Order of two Bloch levels at M in a hexagonal lattice with space group P321

A particle in the infinite continuum has H = −∇² + V, with

V = −0.4 C₁ − 0.5 C₂
C₁ = cos(x − z) + cos(y + z) + cos(x − y + z)
C₂ = [sin(2x − y) − sin(x − 2y) − sin(x + y)] cos z

The coordinates are the phases bᵢ·r of the cell's reciprocal basis, so ∇² = ∂x² + ∂x∂y + ∂y² + 0.5∂z², with energies in units of ħ²b₁²/2m. Reciprocal vectors G = (h, j, l) have integer entries, and |G|² = h² + hj + j² + 0.5l².

At Bloch vector k = (1/2, 0, 0), sector A is even under (x, y, z) → (−x, −x + y, −z). Sector B is odd under (−x, −x + y, −z). Bound their lowest levels, E_A and E_B, and Δ = E_B − E_A.

Bounds and percentage ranges are rounded outwards (lower limits down, upper ones up), and each term in a sum's upper bound is rounded up. Percentages, and bounds on Δ for this V, come from the printed numbers.

Term by term V ≥ −(0.4×3 + 0.5×3) = −2.7, and subdividing the cell proves V ≥ v = −1.42.

Sector A has symmetrized waves of kinetic energy 0.25, 0.75, 0.75, …, of which eleven are needed.

function | kinetic energy t | mean square
f₁ = cos(x/2) | 0.25 | 1/2
f₂ = cos(x/2 − z) | 0.75 | 1/2
f₃ = cos(x/2 − y) cos z | 1.25 | 1/4
f₄ = cos(3x/2 − y + z) + cos(x/2 + y + z) | 2.25 | 1
f₅ = sin(3x/2 − y + z) − sin(x/2 + y + z) | 2.25 | 1
f₆ = sin(3x/2 − y − z) − sin(x/2 + y − z) | 2.25 | 1
f₇ = cos(3x/2 − z) | 2.75 | 1/2
f₈ = sin(3x/2 − 2y + z) + sin(x/2 − 2y − z) | 3.75 | 1
f₉ = sin(3x/2 − 2y − z) + sin(x/2 − 2y + z) | 3.75 | 1
f₁₀ = sin(5x/2 − y + z) − sin(3x/2 + y + z) | 5.25 | 1
f₁₁ = sin(5x/2 − y − z) − sin(3x/2 + y − z) | 5.25 | 1

C₁f₁ = (1/2) f₂ + f₃ + (1/2) f₄ + (1/2) f₇
C₂f₁ = (1/4) f₅ + (1/4) f₆ − (1/4) f₈ − (1/4) f₉ + (1/4) f₁₀ + (1/4) f₁₁
Vf₁ = −0.2 f₂ − 0.4 f₃ − 0.2 f₄ − 0.125 f₅ − 0.125 f₆ − 0.2 f₇ + 0.125 f₈ + 0.125 f₉ − 0.125 f₁₀ − 0.125 f₁₁

So f₁ has energy θ = 0.25, and squared couplings (after normalization) w₂ = 0.2² = 0.04, w₃ = 0.4²/2 = 0.08, w₄ = 0.2²×2 = 0.08, w₅ = 0.125²×2 = 0.03125, w₆ = 0.125²×2 = 0.03125, w₇ = 0.2² = 0.04, w₈ = 0.125²×2 = 0.03125, w₉ = 0.125²×2 = 0.03125, w₁₀ = 0.125²×2 = 0.03125 and w₁₁ = 0.125²×2 = 0.03125. W = V − v is nonnegative with mean 1.42 in f₁, so Cauchy–Schwarz gives W ≥ |Wf₁⟩⟨Wf₁|/⟨f₁, Wf₁⟩ (Aronszajn). This rank-one term lifts the lowest level of −∇² + v from −1.17 to at least E, for any E between that and the next level, −0.67, at which Σ w/(t + v − E) ≤ 1.42²/(E + 1.17) − 1.42. At E = −0.69 the left side is 0.04/0.02 + 0.08/0.52 + 0.1425/1.52 + 0.04/2.02 + 0.0625/3.02 + 0.0625/4.52 ≤ 2.000 + 0.154 + 0.094 + 0.020 + 0.021 + 0.014 = 2.303 and the right is at least 2.78, so E_A ≥ −0.69. V averages 0 in f₂, so f₁ + u f₂ has energy (0.25 − 0.4 u + 0.75 u²)/(1 + u²), and u = 0.35 gives E_A ≤ 0.18.

Sector B starts at t = 0.25, 0.75, 0.75, …, of which eleven are needed.

function | t | mean square
g₁ = sin(x/2) | 0.25 | 1/2
g₂ = sin(x/2 − z) | 0.75 | 1/2
g₃ = cos(x/2 − y) sin z | 1.25 | 1/4
g₄ = cos(3x/2 − y + z) − cos(x/2 + y + z) | 2.25 | 1
g₅ = sin(3x/2 − y + z) + sin(x/2 + y + z) | 2.25 | 1
g₆ = cos(3x/2 − y − z) − cos(x/2 + y − z) | 2.25 | 1
g₇ = sin(3x/2 − z) | 2.75 | 1/2
g₈ = cos(3x/2 − 2y + z) − cos(x/2 − 2y − z) | 3.75 | 1
g₉ = cos(3x/2 − 2y − z) − cos(x/2 − 2y + z) | 3.75 | 1
g₁₀ = cos(5x/2 − y + z) − cos(3x/2 + y + z) | 5.25 | 1
g₁₁ = cos(5x/2 − y − z) − cos(3x/2 + y − z) | 5.25 | 1

C₁g₁ = −(1/2) g₂ − g₃ + (1/2) g₅ + (1/2) g₇
C₂g₁ = (1/4) g₄ + (1/4) g₆ + (1/4) g₈ + (1/4) g₉ − (1/4) g₁₀ − (1/4) g₁₁
Vg₁ = 0.2 g₂ + 0.4 g₃ − 0.125 g₄ − 0.2 g₅ − 0.125 g₆ − 0.2 g₇ − 0.125 g₈ − 0.125 g₉ + 0.125 g₁₀ + 0.125 g₁₁

Here θ = 0.25, and w₂ = 0.2² = 0.04, w₃ = 0.4²/2 = 0.08, w₄ = 0.125²×2 = 0.03125, w₅ = 0.2²×2 = 0.08, w₆ = 0.125²×2 = 0.03125, w₇ = 0.2² = 0.04, w₈ = 0.125²×2 = 0.03125, w₉ = 0.125²×2 = 0.03125, w₁₀ = 0.125²×2 = 0.03125 and w₁₁ = 0.125²×2 = 0.03125. Now W has mean 1.42, and E = −0.69 lies between −1.17 and −0.67. The sum is 0.04/0.02 + 0.08/0.52 + 0.1425/1.52 + 0.04/2.02 + 0.0625/3.02 + 0.0625/4.52 ≤ 2.000 + 0.154 + 0.094 + 0.020 + 0.021 + 0.014 = 2.303, against 1.42²/0.48 − 1.42 ≥ 2.78, so E_B ≥ −0.69. V averages 0 in g₂, so g₁ + u g₂ has energy (0.25 + 0.4 u + 0.75 u²)/(1 + u²), and u = −0.35 gives E_B ≤ 0.18.

So far −0.87 ≤ Δ ≤ 0.87, which leaves the order open. Now let P project on a sector's n functions of least kinetic energy, listed above or not. Ritz's upper bound ignores the rest. Schur's lower bound keeps the couplings to them, but lowers V to −1.42 among them. Aronszajn's lowers W = V + 1.42 ≥ 0 to WP(PWP)⁻¹PW, and also bounds the second level, which Temple's inequality needs.

sector | n | Ritz (upper) | Schur | Aronszajn | Temple | (upper − best lower)/splitting | time
A | 1 | 0.25 | −0.73 | −0.69 | no bound | 3.1×10⁴% | 5 ms
A | 5 | 0.18 | −0.39 | −0.31 | no bound | 1.6×10⁴% | 5 ms
A | 16 | 0.049 | −0.030 | −0.023 | −1.069 | 2363% | 7 ms
A | 36 | 0.016 | −0.004 | −0.003 | −0.342 | 624% | 13 ms
A | 87 | 0.00161 | 0.00090 | 0.00092 | −0.02421 | 23% | 33 ms
A | 194 | 0.001018 | 0.001002 | 0.001002 | 0.000091 | 0.53% | 0.1 s
B | 1 | 0.25 | −0.73 | −0.69 | no bound | 3.1×10⁴% | 5 ms
B | 3 | 0.18 | −0.38 | −0.31 | no bound | 1.6×10⁴% | 5 ms
B | 7 | 0.11 | −0.10 | −0.07 | −0.74 | 5908% | 6 ms
B | 18 | 0.035 | −0.011 | −0.008 | −0.238 | 1411% | 7 ms
B | 46 | 0.0061 | 0.0035 | 0.0036 | −0.0218 | 82% | 16 ms
B | 111 | 0.00424 | 0.00403 | 0.00403 | 0.00047 | 6.9% | 48 ms
B | 226 | 0.0040585 | 0.0040545 | 0.0040545 | 0.0039430 | 0.13% | 0.2 s

Hence 0.0030365 ≤ Δ ≤ 0.0030565, and A is lower. The table's percentages take the splitting as 0.0030465. Among all the levels at this k (uncertified), E_A is band 1 and E_B is band 2.

First-order perturbation theory gives Δ = 0, missing the splitting. Second order gives 0.25 − 0.04/0.5 − 0.08/1 − 0.1425/2 − 0.04/2.5 − 0.0625/3.5 − 0.0625/5 ≈ −0.02761 for A, which is provably too low, by 936% to 943% of |Δ|. For B it gives 0.25 − 0.04/0.5 − 0.08/1 − 0.1425/2 − 0.04/2.5 − 0.0625/3.5 − 0.0625/5 ≈ −0.02761, which is provably too low, by 1036% to 1043% of |Δ|.

By Hellmann–Feynman, ⟨C⟩ is a level's slope in that term's amplitude. Every term has mean 0 in f₁ and g₁. The means in the converged states are uncertified.

term | mean in state A | in state B
C₁ | 0.88 | 0.87
C₂ | 0.20 | 0.19

Removing any one term leaves a proved |Δ| ≤ 0.000004.